Raising a lower bound a few operators at a time: two C–H σ bonds and one Zn–C σ bond of dimethylzinc with its Zn–C3 bond stretched to 2.85 Å

Dimethylzinc (C₂H₆Zn, SMILES C[Zn]C, with its heavy atoms numbered from the left), with its Zn–C3 bond stretched from 2.04 to 2.85 Å. Bond lengths in Å: C3–H7, C3–H9 1.09. We keep 6 electrons in 6 atom-centred combinations of RHF/def2-SVP orbitals, and freeze the other 42. They are 1 = sp(C3→H7), 2 = s(H7), 3 = sp(C3→H9), 4 = s(H9), 5 = sp(Zn→C3), 6 = sp(C3→Zn).

Let a_p and b_p remove an up and a down electron from orbital p, and E_pq = a_p†a_q + b_p†b_q. Then H = Σ h_pq E_pq + ½ Σ (pq|rs) (E_pq E_rs − δ_qr E_ps) is defined by these rounded integrals, with h_pq = h_qp and (pq|rs) = (qp|rs) = (rs|pq). Any others are set to zero. That can drop small repulsion integrals. With that and the rounding, this H is only a model of the active space. Energies are in millihartree.
h11 = −2682, h22 = −2042, h33 = −2682, h44 = −2042, h55 = −1286, h66 = −2456, h12 = −395, h13 = −121, h14 = −77, h15 = −41, h16 = −59, h23 = −77, h24 = −26, h25 = −23, h26 = −45, h34 = −395, h35 = −41, h36 = −59, h45 = −23, h46 = −45, h56 = −148
(11|11) = 788, (11|22) = 495, (11|33) = 641, (11|44) = 378, (11|55) = 216, (11|66) = 559, (22|22) = 800, (22|33) = 378, (22|44) = 267, (22|55) = 176, (22|66) = 346, (33|33) = 788, (33|44) = 495, (33|55) = 216, (33|66) = 559, (44|44) = 799, (44|55) = 176, (44|66) = 346, (55|55) = 347, (55|66) = 259, (66|66) = 609
(12|12) = 16, (13|13) = 65, (14|14) = 6, (16|16) = 53, (23|23) = 6, (26|26) = 7, (34|34) = 16, (36|36) = 53, (46|46) = 7, (56|56) = 10
(11|12) = 5, (11|13) = 30, (11|14) = 18, (11|15) = 13, (11|16) = 17, (11|23) = 6, (11|24) = −5, (11|26) = 5, (11|34) = −22, (11|35) = 10, (11|36) = −23, (11|46) = 17, (22|12) = 27, (22|13) = 25, (22|14) = 13, (22|15) = 11, (22|16) = 13, (22|23) = −17, (22|24) = −6, (22|25) = −5, (22|26) = −23, (22|34) = −7, (22|35) = 3, (22|36) = −22, (22|46) = 6, (22|56) = 8, (33|12) = −22, (33|13) = 30, (33|14) = 6, (33|15) = 10, (33|16) = −23, (33|23) = 18, (33|24) = −5, (33|26) = 17, (33|34) = 5, (33|35) = 13, (33|36) = 17, (33|46) = 5, (44|12) = −7, (44|13) = 25, (44|14) = −17, (44|15) = 3, (44|16) = −22, (44|23) = 13, (44|24) = −6, (44|26) = 6, (44|34) = 27, (44|35) = 11, (44|36) = 13, (44|45) = −5, (44|46) = −23, (44|56) = 8, (55|13) = −8, (55|16) = 10, (55|26) = 7, (55|36) = 10, (55|46) = 7, (55|56) = 9, (66|12) = −16, (66|13) = −15, (66|14) = 14, (66|15) = 5, (66|16) = 23, (66|23) = 14, (66|24) = −4, (66|26) = 18, (66|34) = −16, (66|35) = 5, (66|36) = 23, (66|46) = 18, (66|56) = 14
(12|13) = 6, (12|16) = 5, (12|26) = −3, (12|36) = −6, (13|14) = −5, (13|15) = 3, (13|16) = −7, (13|23) = −5, (13|26) = −6, (13|34) = 6, (13|35) = 3, (13|36) = −7, (13|46) = −6, (13|56) = −3, (14|16) = 6, (14|36) = −5, (15|36) = −3, (16|23) = −5, (16|34) = −6, (16|35) = −3, (16|46) = 6, (16|56) = 3, (23|36) = 6, (26|36) = 6, (34|36) = 5, (34|46) = −3, (36|56) = 3

E₀ is the lowest energy of this finite-basis H for 6 electrons with total spin 0. ⟨H⟩ is linear in the moments γ_pq = ⟨E_pq⟩ and Γ(pq|rs) = ⟨E_pq E_rs⟩ − δ_qr γ_ps, the spin-free one- and two-electron reduced density matrices (RDMs). As H is real, we can take the state to be real, with γ_pq = γ_qp and Γ(pq|rs) = Γ(rs|pq) = Γ(qp|sr). Minimizing ⟨H⟩ over all values of the moments that meet a chosen set of necessary conditions is a semidefinite program, and gives a lower bound (the variational 2-RDM method, or bootstrap).

Our operators are the excitations E_pq, the triplet excitations M_pq = √6 b_p†a_q, the singlet pairs S_pq = b_q a_p + b_p a_q, the triplet pairs T_pq = √6 a_q a_p, the hole pairs S† and T†, and c_p = √2 a_p and c†. The square roots only clear fractions. Averaging a state over all directions of its spin leaves γ and Γ unchanged, so we always do so, for trial states too. Then γ and Γ determine the averages of our operators' products. Normal ordering gives
⟨E_pq†E_rs⟩ = δ_pr γ_qs + Γ(qp|rs)
⟨M_pq†M_rs⟩ = 3δ_pr γ_qs − Γ(qp|rs) − 2Γ(qs|rp)
⟨S_pq†S_rs⟩ = Γ(pr|qs) + Γ(ps|qr)
⟨T_pq†T_rs⟩ = Γ(pr|qs) − Γ(ps|qr)

The N-representability conditions that we impose are:
- Sum rules, two for the number of electrons and one for the total spin: Σ γ_pp = 6, Σ_r Γ(pq|rr) = 5γ_pq and Σ_r Γ(pr|rq) = −γ_pq.
- Box bounds: 0 ≤ γ_pp ≤ 2, 0 ≤ Γ(pp|qq) ≤ 4, and any other γ is within ±1 and Γ within ±2.
- ⟨A†A⟩ ≥ 0 for each single operator A above.
- The square O†O has ⟨O†O⟩ ≥ 0 for every real combination O of the operators in a chosen basis, so that their moment matrix ⟨A†B⟩ is positive semidefinite. It has a block for each type of operator, and the constant 1 counts as type E. Complete blocks give the P (S, T), Q (S†, T†) and G (E, M) conditions.

This H is small enough to diagonalize, so we do that first. To make a trial state, we take the main kets of the exact lowest state, and optimize and round their amplitudes. This trial state, which we don't normalize, gives an upper bound. In its kets, pq creates the singlet pair a_p†b_q† + a_q†b_p†, and pp creates a_p†b_p†.
ψ = 50|11 34 56⟩ + 50|12 33 56⟩ + 50|12 34 56⟩ + 45|12 34 66⟩ + 44|11 33 56⟩ + 39|11 34 66⟩ + 39|12 33 66⟩ + 38|11 44 56⟩ + 38|12 44 56⟩ + 38|12 44 66⟩ + 38|22 33 56⟩ + 38|22 34 56⟩ + 38|22 34 66⟩ + 34|11 44 66⟩ + 34|22 33 66⟩ + 32|11 33 66⟩ + 29|22 44 66⟩ + 27|11 33 55⟩ + 27|11 34 55⟩ + 27|12 33 55⟩ + 26|22 44 56⟩ + 25|12 34 55⟩ + 19|11 44 55⟩ + 19|22 33 55⟩ + 16|12 44 55⟩ + 16|22 34 55⟩ + 10|22 44 55⟩ + 2|11 36 45⟩ − 2|11 45 66⟩ − 2|12 45 66⟩ + 2|14 26 35⟩ + 2|15 23 46⟩ + 2|16 25 33⟩ + 2|16 25 44⟩ + 2|22 36 45⟩ − 2|22 45 66⟩ − 2|25 33 66⟩ − 2|25 34 66⟩ − 2|25 44 66⟩ − |12 35 66⟩ − |13 22 56⟩ − |13 44 56⟩ − |14 22 56⟩ − |15 34 66⟩ − |23 44 56⟩
Its energy is U ≈ −9339.589, and its correlation energy, counted from the determinant of its most occupied natural orbitals, is 54. The orbitals hold 1.09, 0.91, 1.09, 0.91, 0.83 and 1.17 electrons. By the gap we mean U minus the lower bound, and by a gain or loss a rise or fall of the lower bound. We also solve with complete blocks beforehand, and use that bound and E₀ to judge our progress and decide when to stop.

We start from 36 operators, and add 18 by a quick search that, after each solve, takes the candidate with the highest estimated gain per operator. That gives this basis:
Complete blocks: S†, T†
Block E: E11, E33, E55, E61
Block S: all but S15, S24, S25, S35, S36, S45 and S46
The bound is then −9504.5.

At each step we look for single operators or small groups that would rule out the current minimizer, and shortlist them, mainly by cheap estimates that use ψ. We try each candidate by solving again, and keep the one that raises the bound most per operator. Those that we show or work through are picked afterwards: the winner, and a sample that favours large gains and violations. Choices are made before rounding, and ties or very near ties are broken arbitrarily. Gains, losses and computed bounds follow from the rounded gaps, so a very small gain or loss shows as zero. Moments, matrix entries, weights and other diagnostics are each rounded from unrounded values, so they can disagree in the last digits, or show as zero when small. Numbers are computed in floating point unless they are called proved. Proved bounds are rounded outwards, and the windows between them come from the printed numbers, as do percentages. By the minimizer we mean the optimal moments, taken near their analytic centre if they aren't unique.

In tables, O combines the new operators, and perhaps some already in the basis, so that its square has a negative average at the minimizer.

Steps 1 to 7, showing only what we keep:
step | gap | add | O | ⟨O†O⟩ | in ψ | gain
1 | 164.9 | E65 | E55 − 0.6 E11 − 0.6 E33 + 0.5 E65 | −0.28 | 0.27 | 12.6
2 | 152.3 | S36, S46 | S46 − 0.9 S44 − 0.8 S36 + 0.6 S34 | −2.4 | 0.04 | 23.2
3 | 129.1 | E32, E41, E62 | E32 + 0.7 E41 + 0.7 E62 | −0.88 | 0.23 | 30.1
4 | 99.0 | E12 | E32 + 0.8 E11 − 0.8 E12 + 0.7 E41 | −0.26 | 0.082 | 10.3
5 | 88.7 | E22, E66 | E22 − 0.8 E66 + 0.6 E12 − 0.5 E33 | −0.52 | 0.27 | 19.0
6 | 69.7 | S25 | S22 − 0.7 S25 − 0.6 S12 | −0.39 | 0.20 | 7.1
7 | 62.6 | E56 | E55 + 0.5 E65 − 0.5 E66 − 0.4 E33 − 0.4 E56 | −0.082 | 0.066 | 7.1

The dual solution is a certificate: it writes ⟨H⟩ as the bound plus nonnegative terms, such as weighted squares. A term's slack is its value in ψ, so the slacks add up to the gap and show where the bound, or ψ, falls short. In a tight certificate, an operator's square can therefore have a large weight only if the operator nearly annihilates ψ. A certificate's split into squares isn't unique, so squares that we quote in different places can come from different splits. If a square averages to −v at the minimizer, forcing it up to zero should raise the bound by about kv²/2, where k is its stiffness. A new operator often gains more than that, since it allows other squares too. One extra solve gives the stiffness of every square: 1/k = gᵀ(∇²Φ)⁻¹g, where g is the gradient of that average with respect to the independent moments, and Φ = −μ Σ log det is the interior-point solver's barrier, summed over the blocks and scalar inequalities, at the central path's point with μ = gap/200.

Step 8. The gap is 55.5. We try 31 candidates, and show 12.
Slack in each block or other part of the certificate, leaving out any that rounds to zero: E 15, S 9, S† 19, T† 13.
Terms with most slack, taking at most one from each block: the square of E12 − 0.98 E11 + 0.91 E55 − 0.71 E33 + … with weight 45 has 12; the square of S34† + 0.76 S44† + 0.74 S12† + 0.69 S33† + … with weight 42 has 6; the square of T45† + 0.9 T35† − 0.68 T36† − 0.59 T46† + … with weight 11 has 5.
(a) The minimizer has Γ(34|44) = 0.401 (0.436 in ψ; coefficient 54 in ⟨H⟩, counting every term with this moment), Γ(33|44) = 0.65 (0.58 in ψ), Γ(34|43) = 0.65 (0.58 in ψ; coefficient 16 in ⟨H⟩), γ33 = 1.084, γ34 = 0.962, γ44 = 0.88 and Γ(44|44) = 0.25. For O = M43 − 0.8 M44,
⟨O†O⟩ = [3γ33 − 2Γ(33|44) − Γ(34|43)] + 0.64[3γ44 − 3Γ(44|44)] − 1.6[3γ34 − 3Γ(34|44)] = 1.302 + 1.210 − 2.693 = −0.181, against 0.045 in ψ.
Adding M43 and M44 would give the enlarged matrix the lowest eigenvalue −0.11, whose eigenvector's square has stiffness 420, which suggests a gain of 2.5. They gain 3.9.
(b) The minimizer has Γ(13|61) = −0.11 (0.00 in ψ; coefficient −14 in ⟨H⟩) and Γ(14|62) = 0.10 (0.00 in ψ; coefficient 0 in ⟨H⟩). For A = E31, B = E41, C = E61 and D = E62,
⟨A†A⟩ = γ11 + Γ(13|31) = 0.53
⟨A†B⟩ = Γ(13|41) = −0.53, ⟨B†B⟩ = γ11 + Γ(14|41) = 0.59
⟨A†C⟩ = Γ(13|61) = −0.11, ⟨B†C⟩ = Γ(14|61) = 0.00, ⟨C†C⟩ = γ11 + Γ(16|61) = 0.41
⟨A†D⟩ = Γ(13|62) = 0.05, ⟨B†D⟩ = Γ(14|62) = 0.10, ⟨C†D⟩ = γ12 + Γ(16|62) = 0.37, ⟨D†D⟩ = γ22 + Γ(26|62) = 0.47
So O = A + 0.9B + 0.8C − 0.8D has ⟨O†O⟩ = −0.26, against 0.028 in ψ.
Adding E31 would give eigenvalue −0.16 and stiffness 410, so we expect 5.2. It gains 5.7.
(c) The minimizer has Γ(14|42) = −0.34 (−0.45 in ψ; coefficient 0 in ⟨H⟩), Γ(24|42) = −0.54 (−0.42 in ψ; coefficient 0 in ⟨H⟩), Γ(22|44) = 0.75 (0.81 in ψ), Γ(11|44) = 1.04, Γ(12|44) = 0.82 and Γ(14|41) = −0.49. For O = S24 − 0.7 S14,
⟨O†O⟩ = [Γ(22|44) + Γ(24|42)] + 0.49[Γ(11|44) + Γ(14|41)] − 1.4[Γ(12|44) + Γ(14|42)] = 0.21 + 0.27 − 0.67 = −0.19, against 0.026 in ψ.
Adding S24 would give eigenvalue −0.25 and stiffness 100, so we expect 3.1. It gains 4.8.
Gains from other candidates: the constant → 2.3; E13 → 0.6; E21 → 5.3; E35, E42 and E51 → 8.8; E36 → 1.9; E42 → 5.6; E52 → 2.0; E54 → 0.4; S35 → 2.6.
We keep E31, which moves an electron from sp(C3→H7) to sp(C3→H9). The operator E31 + 0.9 E41 puts an electron into the bonding combination of sp(C3→H9) and s(H9), φ3 + 0.9φ4 (where φ_p is orbital p), which already holds 1.98 electrons. So its square averages to only 0.019 in ψ, against 0.49 for E31 alone. The new certificate has E31 in the square of E31 + 0.86 E41 + 0.57 E22 − 0.38 E66 + …, with weight 31, and its cross terms with E31 supply −23 of the coefficient −30 of Γ(13|66) in ⟨H⟩.

Step 9. The gap is 49.8. We try 31 candidates, and show 9.
The off-diagonal moments that lower the minimizer's energy most, relative to ψ, are Γ(16|44) = 0.21 (0.01 in ψ; coefficient −44 in ⟨H⟩), γ45 = 0.07 (−0.01 in ψ; coefficient −46 in ⟨H⟩), Γ(11|36) = 0.09 (0.01 in ψ; coefficient −46 in ⟨H⟩) and Γ(22|36) = 0.09 (0.01 in ψ; coefficient −44 in ⟨H⟩).
The minimizer has Γ(24|42) = −0.53 (−0.42 in ψ; coefficient 0 in ⟨H⟩), Γ(23|42) = −0.38 (−0.45 in ψ; coefficient 0 in ⟨H⟩), Γ(22|44) = 0.77 (0.81 in ψ), Γ(22|33) = 1.04, Γ(22|34) = 0.85 and Γ(23|32) = −0.48. For O = S24 − 0.7 S23,
⟨O†O⟩ = [Γ(22|44) + Γ(24|42)] + 0.49[Γ(22|33) + Γ(23|32)] − 1.4[Γ(22|34) + Γ(23|42)] = 0.240 + 0.274 − 0.658 = −0.144, against 0.026 in ψ.
Adding S24 would give eigenvalue −0.18 and stiffness 110, so we expect 1.8. It gains 3.2.
Other candidates:
add | lowest eigenvector of the enlarged matrix | eigenvalue −v | eigenvector's square in ψ | k | kv²/2 | gain
E21 | 0.5 E22 − 0.4 E21 + 0.4 E66 − 0.4 E65 + … | −0.078 | 0.020 | 620 | 1.9 | 5.3
E35 | 0.6 E35 − 0.4 E32 − 0.4 E41 − 0.3 E22 + … | −0.17 | 0.15 | 83 | 1.2 | 2.3
E35, E36 | 0.6 E35 − 0.4 E36 − 0.3 E32 − 0.2 E12 + … | −0.33 | 0.051 | 63 | 3.4 | 4.4
E43 | 0.5 E33 − 0.4 E12 − 0.4 E55 + 0.3 E43 + … | −0.034 | 0.029 | 4400 | 2.5 | 3.7
E44 | 0.5 E44 − 0.5 E66 − 0.4 E61 + 0.3 E65 + … | −0.17 | 0.077 | 190 | 2.7 | 3.4
M43, M44 | 0.8 M43 − 0.6 M44 | −0.087 | 0.014 | 400 | 1.5 | 2.4
S15 | 0.6 S15 + 0.4 S11 − 0.4 S12 − 0.3 S14 + … | −0.20 | 0.026 | 45 | 0.9 | 3.1
S35 | 0.6 S35 + 0.3 S33 − 0.3 S44 − 0.3 S12 + … | −0.20 | 0.037 | 33 | 0.7 | 2.7
We keep E21, which moves an electron from sp(C3→H7) to s(H7). The operator E21 − 1.1 E22 takes an electron from the antibonding combination of sp(C3→H7) and s(H7), φ1 − 1.1φ2, which holds only 0.018 electrons. So its square averages to only 0.057 in ψ, against 1.7 for E21 alone. The new certificate has E21 in the square of E22 + 0.78 E12 − 0.73 E11 − 0.57 E21 + …, with weight 84.

Step 10. The gap is 44.5. We try 30 candidates, and show 8.
(a) The minimizer has Γ(22|45) = −0.22 (−0.01 in ψ; coefficient 0 in ⟨H⟩) and Γ(35|66) = −0.20 (−0.02 in ψ; coefficient 10 in ⟨H⟩). For A = E53, B = E54, C = E22 and D = E66,
⟨A†A⟩ = γ33 + Γ(35|53) = 0.50
⟨A†B⟩ = γ34 + Γ(35|54) = 0.54, ⟨B†B⟩ = γ44 + Γ(45|54) = 0.71
⟨A†C⟩ = Γ(22|35) = 0.11, ⟨B†C⟩ = Γ(22|45) = −0.22, ⟨C†C⟩ = γ22 + Γ(22|22) = 1.20
⟨A†D⟩ = Γ(35|66) = −0.20, ⟨B†D⟩ = Γ(45|66) = 0.14, ⟨C†D⟩ = Γ(22|66) = 1.08, ⟨D†D⟩ = γ66 + Γ(66|66) = 1.71
So O = A − 0.9B − 0.7C + 0.6D has ⟨O†O⟩ = −0.42, against 0.34 in ψ.
Adding E53 and E54 would give eigenvalue −0.35 and stiffness 25, so we expect 1.5. They gain 2.3, and separately they gain 0.8 and 0.7.
(b) The minimizer has Γ(44|55) = 0.47 (0.72 in ψ), Γ(45|54) = −0.18 (−0.39 in ψ; coefficient 0 in ⟨H⟩), Γ(33|55) = 1.05, Γ(34|55) = 0.84, Γ(35|53) = −0.59 and Γ(35|54) = −0.42. For O = T45 − 0.7 T35,
⟨O†O⟩ = [Γ(44|55) − Γ(45|54)] + 0.49[Γ(33|55) − Γ(35|53)] − 1.4[Γ(34|55) − Γ(35|54)] = 0.65 + 0.80 − 1.76 = −0.31, against 0.084 in ψ.
Adding T35 and T45 would give eigenvalue −0.21 and stiffness 81, so we expect 1.8. They gain 1.9.
(c) The minimizer has Γ(14|42) = −0.35 (−0.45 in ψ; coefficient 0 in ⟨H⟩), Γ(24|42) = −0.55 (−0.42 in ψ; coefficient 0 in ⟨H⟩), γ11 = 1.09, γ12 = 0.96, γ22 = 0.91 and Γ(14|41) = −0.47. For O = E42 − 0.8 E41,
⟨O†O⟩ = [γ22 + Γ(24|42)] + 0.64[γ11 + Γ(14|41)] − 1.6[γ12 + Γ(14|42)] = 0.36 + 0.40 − 0.98 = −0.22, against 0.023 in ψ.
Adding E42 would give eigenvalue −0.17 and stiffness 250, so we expect 3.6. It gains 4.6.
Gains from other candidates: E34 → 1.5; E35 → 2.3; E44 → 3.8; M43 and M44 → 2.9; S15 → 2.9.
We keep E42, which moves an electron from s(H7) to s(H9). The operator E42 − 0.9 E41 takes an electron from the antibonding combination of s(H7) and sp(C3→H7), φ2 − 0.9φ1, which holds only 0.018 electrons. So its square averages to only 0.019 in ψ, against 0.49 for E42 alone. The new certificate has E42 in the square of E41 − 0.86 E42 − 0.66 E22 + 0.42 E21 + …, with weight 28.

Step 11. The gap is 39.9. We try 30 candidates, and show 9.
The minimizer has Γ(33|44) = 0.635 (0.58 in ψ), Γ(34|44) = 0.416 (0.436 in ψ; coefficient 54 in ⟨H⟩), Γ(34|43) = 0.64 (0.58 in ψ; coefficient 16 in ⟨H⟩), γ33 = 1.087, γ34 = 0.971, γ44 = 0.896 and Γ(44|44) = 0.277. For O = M43 − 0.9 M44,
⟨O†O⟩ = [3γ33 − 2Γ(33|44) − Γ(34|43)] + 0.81[3γ44 − 3Γ(44|44)] − 1.8[3γ34 − 3Γ(34|44)] = 1.351 + 1.504 − 2.997 = −0.142, against 0.015 in ψ.
Adding M43 and M44 would give eigenvalue −0.077 and stiffness 640, so we expect 1.9. They gain 2.8.
Other candidates:
add | eigenvector | −v | in ψ | k | kv²/2 | gain
1 | 0.4 E66 − 0.3 E55 − 0.3 E65 − 0.6 + … | −0.027 | 0.020 | 8700 | 3.2 | 3.7
E24 | 0.6 E55 + 0.4 E65 − 0.3 E22 + 0.2 E24 + … | −0.011 | 0.032 | 2200 | 0.1 | 0.5
E34 | 0.6 E33 − 0.5 E34 − 0.3 E22 − 0.3 E55 + … | −0.049 | 0.025 | 920 | 1.1 | 3.1
E35 | 0.6 E35 − 0.5 E22 + 0.4 E21 + 0.3 E42 + … | −0.21 | 0.14 | 50 | 1.1 | 1.3
E43 | 0.6 E55 − 0.5 E33 − 0.3 E43 + 0.3 E12 + … | −0.027 | 0.021 | 3300 | 1.2 | 2.2
E52 | 0.6 E52 − 0.4 E42 + 0.3 E41 + 0.3 E61 + … | −0.12 | 0.068 | 76 | 0.5 | 1.0
S15 | 0.6 S15 − 0.4 S12 + 0.4 S11 − 0.2 S25 + … | −0.29 | 0.025 | 23 | 1.0 | 3.2
S35 | 0.6 S35 + 0.4 S33 − 0.3 S12 − 0.3 S46 + … | −0.16 | 0.036 | 37 | 0.5 | 2.3
We keep the constant.

Step 12. The gap is 36.2. We try 31 candidates, and show 8.
Slack by part: single operators 0.1, E 10.5, S 7.4, S† 14.2, T† 4.0.
Terms with most slack: the square of E11 + 0.88 E66 − 0.87 E55 − 1.21 + … with weight 53 has 7; the square of S34† + 0.74 S33† + 0.65 S44† + 0.59 S12† + … with weight 46 has 3.6; the square of S44 − 0.86 S34 + 0.59 S22 − 0.56 S12 + … with weight 41 has 2.2.
Off the diagonal, the energy is lowered most by γ45 = 0.07 (−0.01 in ψ; coefficient −46 in ⟨H⟩), Γ(35|44) = −0.17 (−0.01 in ψ; coefficient 22 in ⟨H⟩), Γ(16|61) = −0.72 (−0.65 in ψ; coefficient 53 in ⟨H⟩) and γ36 = 0.034 (0.010 in ψ; coefficient −118 in ⟨H⟩).
The minimizer has Γ(33|44) = 0.630 (0.58 in ψ), Γ(34|44) = 0.422 (0.436 in ψ; coefficient 54 in ⟨H⟩), Γ(34|43) = 0.63 (0.58 in ψ; coefficient 16 in ⟨H⟩), γ33 = 1.086, γ34 = 0.973, γ44 = 0.902 and Γ(44|44) = 0.287. For O = M43 − 0.9 M44,
⟨O†O⟩ = [3γ33 − 2Γ(33|44) − Γ(34|43)] + 0.81[3γ44 − 3Γ(44|44)] − 1.8[3γ34 − 3Γ(34|44)] = 1.368 + 1.494 − 2.975 = −0.113, against 0.015 in ψ.
Adding M43 and M44 would give eigenvalue −0.064 and stiffness 870, so we expect 1.8. They gain 2.5.
Other candidates:
add | eigenvector | −v | in ψ | k | kv²/2 | gain
E15 | 0.4 E11 + 0.4 E15 − 0.4 E32 + 0.4 E42 + … | −0.077 | 0.077 | 86 | 0.3 | 1.3
E15, E51, E52 | 0.5 E52 − 0.5 E51 − 0.4 E42 + 0.3 E32 + … | −0.28 | 0.053 | 35 | 1.4 | 3.1
E34 | 0.6 E33 − 0.4 E34 − 0.4 E55 + 0.3 E66 + … | −0.070 | 0.020 | 1100 | 2.7 | 5.3
M34, M43 | 0.8 M34 + 0.6 M43 | −0.045 | 0.016 | 1300 | 1.3 | 1.8
S15 | 0.6 S15 − 0.4 S12 + 0.4 S11 − 0.2 S16 + … | −0.29 | 0.027 | 29 | 1.2 | 2.5
S45 | 0.6 S45 + 0.4 S12 − 0.3 S44 − 0.3 S11 + … | −0.28 | 0.041 | 21 | 0.8 | 2.2
T36, T46, T56 | 0.7 T56 + 0.5 T36 − 0.5 T46 | −0.44 | 0.020 | 12 | 1.2 | 1.2
We keep E34, which moves an electron from s(H9) to sp(C3→H9). The operator E34 − 0.9 E33 takes an electron from the antibonding combination of s(H9) and sp(C3→H9), φ4 − 0.9φ3, which holds only 0.018 electrons. So its square averages to only 0.047 in ψ, against 1.5 for E34 alone. The new certificate has E34 in the square of E33 + 0.96 E11 − 0.71 E34 − 2.93 + …, with weight 84.

Step 13. The gap is 30.9. We try 28 candidates, and show 6.
add | eigenvector | −v | in ψ | k | kv²/2 | gain
E23 | 0.6 E55 − 0.6 E66 + 0.4 E65 − 0.1 E23 + … | −0.014 | 0.018 | 1700 | 0.2 | 0.4
E43 | 0.6 E55 − 0.5 E33 − 0.3 E43 + 0.2 + … | −0.021 | 0.010 | 2400 | 0.5 | 6.5
E44, E51, E52 | 0.6 E52 − 0.5 E51 + 0.3 E44 − 0.3 E42 + … | −0.27 | 0.065 | 48 | 1.7 | 2.9
M43, M44 | 0.8 M43 − 0.7 M44 | −0.048 | 0.013 | 1400 | 1.6 | 1.9
S15 | 0.6 S15 − 0.5 S12 + 0.4 S11 + 0.2 S22 + … | −0.27 | 0.025 | 30 | 1.1 | 2.0
S45 | 0.6 S45 + 0.4 S12 − 0.3 S44 − 0.3 S11 + … | −0.26 | 0.040 | 22 | 0.7 | 1.9
We keep E43, which moves an electron from sp(C3→H9) to s(H9).

Step 14. The gap is 24.40. We try 28 candidates, and show 11.
Terms with most slack: the square of S12† + 0.83 S11† + 0.81 S33† + 0.81 S34† + … with weight 15 has 2.6; the square of E33 + 0.86 E11 + 0.7 E66 − 1.55 + … with weight 59 has 2.0.
(a) The minimizer has Γ(12|35) = −0.23 (−0.01 in ψ; coefficient 0 in ⟨H⟩). For A = E22, B = E21 and C = E35,
⟨A†A⟩ = γ22 + Γ(22|22) = 1.211
⟨A†B⟩ = γ12 + Γ(12|22) = 1.386, ⟨B†B⟩ = γ11 + Γ(12|21) = 1.702
⟨A†C⟩ = Γ(22|35) = 0.021, ⟨B†C⟩ = Γ(12|35) = −0.235, ⟨C†C⟩ = γ55 + Γ(35|53) = 0.45
So O = A − 0.9B − 0.5C has ⟨O†O⟩ = −0.025, against 0.14 in ψ.
Adding E35 would give eigenvalue −0.10 and stiffness 110, so we expect 0.55. It gains 1.31.
(b) The minimizer has Γ(11|15) = −0.07 (0.00 in ψ; coefficient 26 in ⟨H⟩) and Γ(11|25) = 0.09 (0.00 in ψ; coefficient 0 in ⟨H⟩). For A = S11, B = S15, C = S12 and D = S16,
⟨A†A⟩ = 2Γ(11|11) = 0.95
⟨A†B⟩ = 2Γ(11|15) = −0.14, ⟨B†B⟩ = Γ(11|55) + Γ(15|51) = 0.54
⟨A†C⟩ = 2Γ(11|12) = 1.07, ⟨B†C⟩ = Γ(11|25) + Γ(12|51) = 0.12, ⟨C†C⟩ = Γ(11|22) + Γ(12|21) = 1.23
⟨A†D⟩ = 2Γ(11|16) = 0.05, ⟨B†D⟩ = Γ(11|56) + Γ(15|61) = 0.51, ⟨C†D⟩ = Γ(11|26) + Γ(12|61) = −0.02, ⟨D†D⟩ = Γ(11|66) + Γ(16|61) = 0.52
So O = A + B − 0.9C − 0.8D has ⟨O†O⟩ = −0.53, against 0.079 in ψ.
Adding S15 would give eigenvalue −0.22 and stiffness 35, so we expect 0.85. It gains 1.63.
Gains from other candidates: E14 → 0.51; E15 → 1.09; E23 and E24 → 1.74; E44, E51 and E52 → 2.60; E45 → 1.41; E51 → 1.12; S24 → 1.35; S35 → 1.57; S45 → 1.56.
We keep S15, which takes a singlet pair from sp(C3→H7) and sp(Zn→C3). The operator S15 − 1.1 S25 takes an electron from the antibonding combination of sp(C3→H7) and s(H7), φ1 − 1.1φ2, which holds only 0.018 electrons. So its square averages to only 0.019 in ψ, against 0.49 for S15 alone. The new certificate has S15 in the square of S15 − 0.67 S25 + 0.59 S23 + 0.47 S11 + …, with weight 9.3, and its cross terms with S15 supply 17 of the coefficient 26 of Γ(11|15) in ⟨H⟩.

Step 15. The gap is 22.77. We try 27 candidates, and show 9.
Slack by part: single operators 0.3, E 4.0, S 5.7, S† 10.0, T† 2.8.
(a) The minimizer has Γ(24|25) = 0.071 (0.00 in ψ; coefficient 0 in ⟨H⟩), Γ(15|24) = −0.08 (0.00 in ψ; coefficient 0 in ⟨H⟩), Γ(22|22) = 0.303 (0.331 in ψ), Γ(11|22) = 0.61, Γ(12|21) = 0.61, Γ(12|22) = 0.426, Γ(14|25) = −0.05, Γ(44|55) = 0.73 and Γ(45|54) = −0.45. For O = S22 − 0.7 S12 − 0.6 S45,
⟨O†O⟩ = 2Γ(22|22) + 0.49[Γ(11|22) + Γ(12|21)] + 0.36[Γ(44|55) + Γ(45|54)] − 2.8Γ(12|22) − 2.4Γ(24|25) + 0.84[Γ(14|25) + Γ(15|24)] = 0.606 + 0.598 + 0.101 − 1.193 − 0.170 − 0.109 = −0.167, against 0.13 in ψ.
Adding S45 would give eigenvalue −0.21 and stiffness 11, so we expect 0.24. It gains 0.65.
(b) The minimizer has Γ(25|45) = 0.023 (0.000 in ψ; coefficient 0 in ⟨H⟩) and Γ(24|42) = −0.49 (−0.42 in ψ; coefficient 0 in ⟨H⟩). For A = S24, B = S55, C = S23 and D = S56,
⟨A†A⟩ = Γ(22|44) + Γ(24|42) = 0.32
⟨A†B⟩ = 2Γ(25|45) = 0.046, ⟨B†B⟩ = 2Γ(55|55) = 0.33
⟨A†C⟩ = Γ(22|34) + Γ(23|42) = 0.444, ⟨B†C⟩ = 2Γ(25|35) = −0.034, ⟨C†C⟩ = Γ(22|33) + Γ(23|32) = 0.57
⟨A†D⟩ = Γ(25|46) + Γ(26|45) = 0.00, ⟨B†D⟩ = 2Γ(55|56) = 0.66, ⟨C†D⟩ = Γ(25|36) + Γ(26|35) = −0.01, ⟨D†D⟩ = Γ(55|66) + Γ(56|65) = 1.35
So O = A − 0.9B − 0.8C + 0.4D has ⟨O†O⟩ = −0.14, against 0.022 in ψ.
Adding S24 would give eigenvalue −0.090 and stiffness 35, so we expect 0.14. It gains 1.41.
Gains from other candidates: E14 → 0.48; E25 → 0.81; E45 → 1.07; E51 → 0.51; E52 → 0.57; S35 → 0.90; T45, T46 and T56 → 0.55.
We keep S24, which takes a singlet pair from s(H7) and s(H9). To see why S24 and S23 go together, note that S24|12 34 56⟩ = S23|12 33 56⟩. These kets have amplitudes 50 and 50 in ψ, so they cancel in S24 − S23. Its square averages to 0.025 in ψ, against 0.39 for S24 alone. The new certificate has S24 in the square of S24 + 0.84 S34 − 0.67 S44 − 0.43 S23 − 0.26 S14 + …, with weight 19, and its cross terms with S24 supply −10 of the coefficient −14 of Γ(12|44) in ⟨H⟩.

Step 16. The gap is 21.36. We try 25 candidates.
Off the diagonal, the energy is lowered most by Γ(36|63) = −0.72 (−0.65 in ψ; coefficient 53 in ⟨H⟩), Γ(13|31) = −0.65 (−0.60 in ψ; coefficient 65 in ⟨H⟩) and Γ(16|61) = −0.71 (−0.65 in ψ; coefficient 53 in ⟨H⟩).
As a check, we then solve for each operator not yet in block E, with these gains: E13 → 0.58; E14 → 0.32; E15 → 0.91; E16 → 0.19; E23 → 0.33; E24 → 0.41; E25 → 0.96; E26 → 0.19; E35 → 0.84; E36 → 0.45; E44 → 0.00; E45 → 1.10; E46 → 0.35; E51 → 0.43; E52 → 0.44; E53 → 0.14; E54 → 0.31; E63 → 0.18; E64 → 0.33.
And for each not yet in block S: S35 → 0.86; S45 → 0.83.
The best of these is also the best of our candidates. We keep E45, which moves an electron from sp(Zn→C3) to s(H9).

Step 17. The gap is 20.26. We try 24 candidates, and show 8.
(a) The minimizer has Γ(24|25) = 0.077 (0.00 in ψ; coefficient 0 in ⟨H⟩), Γ(15|24) = −0.08 (0.00 in ψ; coefficient 0 in ⟨H⟩), Γ(14|25) = −0.07 (0.00 in ψ; coefficient 0 in ⟨H⟩), Γ(11|22) = 0.61, Γ(12|21) = 0.61, Γ(12|22) = 0.427, Γ(22|22) = 0.306, Γ(44|55) = 0.74 and Γ(45|54) = −0.47. For O = S22 − 0.7 S12 − 0.7 S45,
⟨O†O⟩ = 2Γ(22|22) + 0.49[Γ(11|22) + Γ(12|21)] + 0.49[Γ(44|55) + Γ(45|54)] − 2.8Γ(12|22) − 2.8Γ(24|25) + 0.98[Γ(14|25) + Γ(15|24)] = 0.61 + 0.60 + 0.13 − 1.20 − 0.22 − 0.15 = −0.23, against 0.17 in ψ.
Adding S45 would give eigenvalue −0.22 and stiffness 11, so we expect 0.27. It gains 0.62.
(b) The minimizer has Γ(23|25) = −0.10 (0.00 in ψ; coefficient 0 in ⟨H⟩) and Γ(15|23) = 0.10 (0.00 in ψ; coefficient 0 in ⟨H⟩). For A = S22, B = S35, C = S12 and D = S46,
⟨A†A⟩ = 2Γ(22|22) = 0.61
⟨A†B⟩ = 2Γ(23|25) = −0.19, ⟨B†B⟩ = Γ(33|55) + Γ(35|53) = 0.56
⟨A†C⟩ = 2Γ(12|22) = 0.85, ⟨B†C⟩ = Γ(13|25) + Γ(15|23) = 0.19, ⟨C†C⟩ = Γ(11|22) + Γ(12|21) = 1.22
⟨A†D⟩ = 2Γ(24|26) = −0.02, ⟨B†D⟩ = Γ(34|56) + Γ(36|54) = 0.56, ⟨C†D⟩ = Γ(14|26) + Γ(16|24) = −0.01, ⟨D†D⟩ = Γ(44|66) + Γ(46|64) = 0.64
So O = A + 0.9B − 0.7C − 0.6D has ⟨O†O⟩ = −0.47, against 0.085 in ψ.
Adding S35 would give eigenvalue −0.26 and stiffness 12, so we expect 0.41. It gains 1.30.
Gains from other candidates: E15 and E16 → 0.99; E25 → 0.70; E35 → 0.16; E36 → 0.65; E46 → 0.56; E52 → 0.20.
We keep S35, which takes a singlet pair from sp(C3→H9) and sp(Zn→C3).

Step 18. The gap is 18.96. We try 42 candidates, and show 6.
Gains from some candidates: E13 → 0.56; E13 and E14 → 0.92; E13, E14 and E24 → 1.22; E63 and E64 → 0.98; M33, M34 and M65 → 0.87; T12 and T13 → 0.06.
A larger group can help where its members can't. So when progress is slow, we may also add many of a block's operators at once, and repeatedly drop those that the certificate needs least. Of the groups along the way that are small enough for one step (never over 14) and keep over 15% of the gain that the pruning starts with, we take the one that gains most per operator. Blocks that are hardly violated or lack fewer than four operators are left out. A dash means that the operators added gain too little to be worth pruning, or that pruning left no such group.
block | lowest eigenvalue if complete | missing operators | gain from all | group left by pruning | its gain | per operator
E | −0.14 | 18 | 4.46 | E13, E14, E23, E24, E44, E53, E54, E63, E64 | 2.94 | 0.33
M | −0.24 | 36 | 6.28 | M11, M12, M21, M22, M34, M43, M44, M55, M65, M66 | 4.36 | 0.44
T | −0.22 | 15 | 1.29 | – | – | –
We keep E13, which moves an electron from sp(C3→H9) to sp(C3→H7).

Step 19. The gap is 18.40. We try 41 candidates, and show 11.
(a) The minimizer has Γ(45|54) = −0.47 (−0.39 in ψ; coefficient 0 in ⟨H⟩) and Γ(24|25) = 0.016 (0.000 in ψ; coefficient 0 in ⟨H⟩). For A = S45, B = S22, C = S35 and D = S12,
⟨A†A⟩ = Γ(44|55) + Γ(45|54) = 0.269
⟨A†B⟩ = 2Γ(24|25) = 0.031, ⟨B†B⟩ = 2Γ(22|22) = 0.613
⟨A†C⟩ = Γ(34|55) + Γ(35|54) = 0.393, ⟨B†C⟩ = 2Γ(23|25) = −0.022, ⟨C†C⟩ = Γ(33|55) + Γ(35|53) = 0.57
⟨A†D⟩ = Γ(14|25) + Γ(15|24) = −0.007, ⟨B†D⟩ = 2Γ(12|22) = 0.855, ⟨C†D⟩ = Γ(13|25) + Γ(15|23) = −0.010, ⟨D†D⟩ = Γ(11|22) + Γ(12|21) = 1.21
So O = A − 0.8B − 0.7C + 0.6D has ⟨O†O⟩ = −0.069, against 0.021 in ψ.
Adding S45 would give eigenvalue −0.051 and stiffness 23, so we expect 0.03. It gains 0.45.
(b) The minimizer has Γ(46|55) = 0.037 (0.008 in ψ; coefficient 14 in ⟨H⟩) and Γ(45|56) = −0.039 (−0.016 in ψ; coefficient 0 in ⟨H⟩). For A = T56, B = T35 and C = T45,
⟨A†A⟩ = Γ(55|66) − Γ(56|65) = 0.010
⟨A†B⟩ = Γ(35|56) − Γ(36|55) = −0.014, ⟨B†B⟩ = Γ(33|55) − Γ(35|53) = 1.30
⟨A†C⟩ = Γ(45|56) − Γ(46|55) = −0.076, ⟨B†C⟩ = Γ(34|55) − Γ(35|54) = 1.209, ⟨C†C⟩ = Γ(44|55) − Γ(45|54) = 1.20
So O = A − 0.5B + 0.5C has ⟨O†O⟩ = −0.032, against 0.024 in ψ.
Adding T35, T45 and T56 would give eigenvalue −0.024 and stiffness 240, so we expect 0.07. They gain 0.09.
Gains from other candidates: E14 → 0.36; E14, E54 and E64 → 1.08; E25 → 0.31; E26 → 0.23; E36 → 0.33; E46 → 0.40; E51 → 0.15; M21, M43 and M44 → 0.40; M34, M55 and M65 → 0.42.
We keep S45, which takes a singlet pair from s(H9) and sp(Zn→C3). Note that S45|12 34 56⟩ = S35|12 33 56⟩. These kets have amplitudes 50 and 50 in ψ, so they cancel in S45 − S35. Its square averages to 0.028 in ψ, against 0.34 for S45 alone. The new certificate has S45 in the square of S45 − 0.72 S35 + 0.31 S46 − 0.3 S36 + …, with weight 16, and its cross terms with S45 supply 10 of the coefficient 16 of Γ(44|56) in ⟨H⟩.

Step 20. The gap is 17.95. We try 40 candidates, and show 9.
Terms with most slack: the square of S34 + 0.76 S12 − 0.69 S33 − 0.61 S44 + … with weight 30 has 1.8; the square of S12† + 0.79 S11† + 0.5 S22† + 0.5 S13† + … with weight 36 has 1.4; the square of E11 + 0.99 E33 + 0.76 E66 − 2.74 + … with weight 138 has 1.0.
add | eigenvector | −v | in ψ | k | kv²/2 | gain
E14 | 0.5 E13 − 0.5 E14 − 0.4 E66 + 0.4 E55 + … | −0.029 | 0.012 | 250 | 0.11 | 0.51
E14, E63, E64 | 0.5 E63 + 0.4 E55 − 0.4 E64 + 0.3 E13 + … | −0.044 | 0.015 | 290 | 0.28 | 1.28
E24 | 0.5 E24 + 0.5 E13 − 0.4 E66 + 0.4 E55 + … | −0.023 | 0.0061 | 270 | 0.07 | 0.33
E35 | 0.5 E45 + 0.5 E35 + 0.4 E42 + 0.4 E22 + … | −0.016 | 0.015 | 330 | 0.04 | 0.21
E46 | 0.5 E66 − 0.5 E55 − 0.4 E65 + 0.3 E46 + … | −0.013 | 0.016 | 850 | 0.07 | 0.32
M11, M12 | 0.8 M12 − 0.6 M11 | −0.0027 | 0.0088 | 2800 | 0.01 | 0.01
M12, M22, M65 | 0.8 M12 + 0.6 M22 + 0.2 M65 | −0.018 | 0.024 | 1100 | 0.18 | 0.23
M33, M34, M65 | 0.8 M34 − 0.6 M33 + 0.2 M65 | −0.034 | 0.029 | 750 | 0.43 | 0.63
T35, T45, T56 | 0.8 T56 + 0.5 T45 − 0.4 T35 | −0.032 | 0.012 | 250 | 0.13 | 0.15
We keep E14, which moves an electron from s(H9) to sp(C3→H7). Note that E14|12 34 56⟩ = E13|12 33 56⟩ and E14|15 23 46⟩ = E13|12 33 56⟩. In ψ, |12 34 56⟩, |15 23 46⟩ and |12 33 56⟩ have amplitudes 50, 2 and 50, so they cancel in E14 − E13. Its square averages to 0.019 in ψ, against 0.42 for E14 alone. The new certificate has E14 in the square of E42 − 0.62 E13 + 0.62 E66 + 0.55 E14 − 1.31 + …, with weight 36, and its cross terms with E14 supply 24 of the coefficient 28 of Γ(14|66) in ⟨H⟩.

Step 21. The gap is 17.44. We try 39 candidates, and show 8.
add | eigenvector | −v | in ψ | k | kv²/2 | gain
E15, E25 | 0.5 E25 + 0.5 E15 + 0.4 E13 − 0.4 E14 + … | −0.026 | 0.014 | 160 | 0.05 | 0.43
E36 | 0.5 E55 + 0.4 E45 + 0.4 E36 + 0.3 E65 + … | −0.016 | 0.012 | 620 | 0.08 | 0.44
E46 | 0.4 E55 + 0.4 E45 − 0.3 E66 − 0.3 E46 + … | −0.014 | 0.016 | 490 | 0.05 | 0.37
E52 | 0.5 E33 + 0.5 E61 + 0.5 E52 − 0.3 E66 + … | −0.018 | 0.013 | 440 | 0.07 | 0.15
E53, E54 | 0.5 E54 + 0.5 E11 − 0.4 E53 − 0.4 E12 + … | −0.045 | 0.011 | 54 | 0.05 | 0.43
E63 | 0.6 E22 + 0.4 E12 − 0.4 E11 − 0.2 E63 + … | −0.014 | 0.017 | 820 | 0.08 | 0.26
M33, M34, M65 | 0.8 M34 − 0.6 M33 + 0.2 M65 | −0.035 | 0.028 | 750 | 0.46 | 0.67
T35, T45, T56 | 0.8 T56 + 0.4 T45 − 0.4 T35 | −0.031 | 0.012 | 290 | 0.14 | 0.19
We keep E36, which moves an electron from sp(C3→Zn) to sp(C3→H9).

Step 22. The gap is 17.00. We try 38 candidates, and show 7.
add | eigenvector | −v | in ψ | k | kv²/2 | gain
E15, E25, E26 | 0.6 E25 + 0.5 E13 − 0.4 E14 + 0.3 E15 + … | −0.038 | 0.017 | 110 | 0.08 | 0.56
E23 | 0.5 E13 + 0.4 E23 + 0.4 E66 − 0.4 E65 + … | −0.018 | 0.0079 | 850 | 0.14 | 0.38
E23, E24 | 0.5 E24 − 0.4 E23 − 0.4 E66 + 0.4 E55 + … | −0.035 | 0.0072 | 210 | 0.13 | 0.65
E24 | 0.6 E24 + 0.4 E55 − 0.4 E66 + 0.3 E65 + … | −0.018 | 0.0068 | 420 | 0.07 | 0.27
M12, M22, M65 | 0.8 M12 + 0.6 M22 + 0.2 M65 | −0.019 | 0.024 | 1100 | 0.20 | 0.26
M33, M44 | 0.7 M33 + 0.7 M44 | −0.010 | 0.0039 | 2300 | 0.12 | 0.17
T12, T34 | 0.7 T12 + 0.7 T34 | −0.0017 | 0.0017 | 19000 | 0.03 | 0.08
We keep E23, which moves an electron from sp(C3→H9) to s(H7). Note that E13|12 34 56⟩ = −E23|11 34 56⟩. These kets have amplitudes 50 and 50 in ψ, so they cancel in E13 + E23. Its square averages to 0.026 in ψ, against 0.49 for E13 alone. The new certificate has E23 in the square of E42 − 0.9 E13 − 0.34 E23 − 1.99 + …, with weight 43.

Step 23. The gap is 16.62. We try 37 candidates, and show 7.
Gains from some candidates: E24 → 0.27; E46 → 0.20; E52 → 0.14; E63 → 0.16; M21, M33 and M43 → 0.16; M33, M34 and M65 → 0.76; T12 and T34 → 0.07.
We again try pruning whole blocks.
block | lowest eigenvalue if complete | missing operators | gain from all | group left by pruning | its gain | per operator
E | −0.047 | 14 | 2.18 | E16, E24, E44, E51, E52, E53, E54, E63, E64 | 1.66 | 0.18
M | −0.18 | 36 | 5.45 | M11, M12, M21, M22, M34, M43, M44, M55, M65, M66 | 3.79 | 0.38
T | −0.053 | 15 | 0.55 | – | – | –
We keep M11, M12, M21, M22, M34, M43, M44, M55, M65 and M66.

At step 22 we also tried adding many operators at once and pruning them, but got no better small group. With 36 operators added, the bound is −9352.42 and the gap is 12.83. We stop here to keep the program small.

To judge what completing one block would gain, we can add up kv²/2 over the negative eigenvectors that it would have at the last minimizer:
block | lowest eigenvalue | Σ kv²/2 | gain
E | −0.053 | 1.6 | 4.06
M | −0.059 | 0.84 | 1.66
T | −0.067 | 0.23 | 0.54
Completing every block, which gives all of P, Q and G, would leave a gap of 7.29. Adding the T1 and T2 conditions as well, ⟨O†O + OO†⟩ ≥ 0 for every cubic O, would leave 2.445.

To see which of the first 18 choices still matter, we take each out of the final basis in turn:
operators | gain when added | loss if removed now
E65 | 12.6 | 2.09
S36, S46 | 23.2 | 1.51
E32, E41, E62 | 30.1 | 2.98
E12 | 10.3 | 5.41
E22, E66 | 19.0 | 11.21
S25 | 7.1 | 0.32
E56 | 7.1 | 1.06
E31 | 5.7 | 0.89
E21 | 5.3 | 3.58
E42 | 4.6 | 1.65
1 | 3.7 | 3.47
E34 | 5.3 | 5.49
E43 | 6.5 | 3.77
S15 | 1.63 | 0.60
S24 | 1.41 | 0.25
E45 | 1.10 | 1.45
S35 | 1.30 | 0.52
E13 | 0.56 | 0.70

The sum-of-squares certificate for the conditions that we chose, rounded to rational numbers and verified in exact arithmetic, proves E₀ ≥ −9352.42. These are some of its main squares:
weight | operator | slack
581 | E22 + 0.55 E11 + 0.52 E66 − 3.07 + … | 0.4
296 | E11 + 0.75 E33 + 0.62 E66 − 2.69 + … | 0.5
78 | S34 − 0.68 S33 − 0.52 S44 − 0.2 S11 + … | 0.8
71 | M22 + 0.71 M11 + 0.56 M66 + 0.55 M55 + … | 0.4
62 | S12 − 0.69 S22 − 0.54 S11 + 0.1 S16 + … | 0.8
56 | S12† + 0.73 S11† + 0.51 S22† + 0.27 S13† + … | 0.6

With the trial state, we have proved −9352.42 ≤ E₀ ≤ −9339.58, a window of 12.84, or 24% of ψ's correlation energy. Our earlier diagonalization gave E₀ ≈ −9341.96, so the lower bound is off by 10.46 and the upper by 2.38.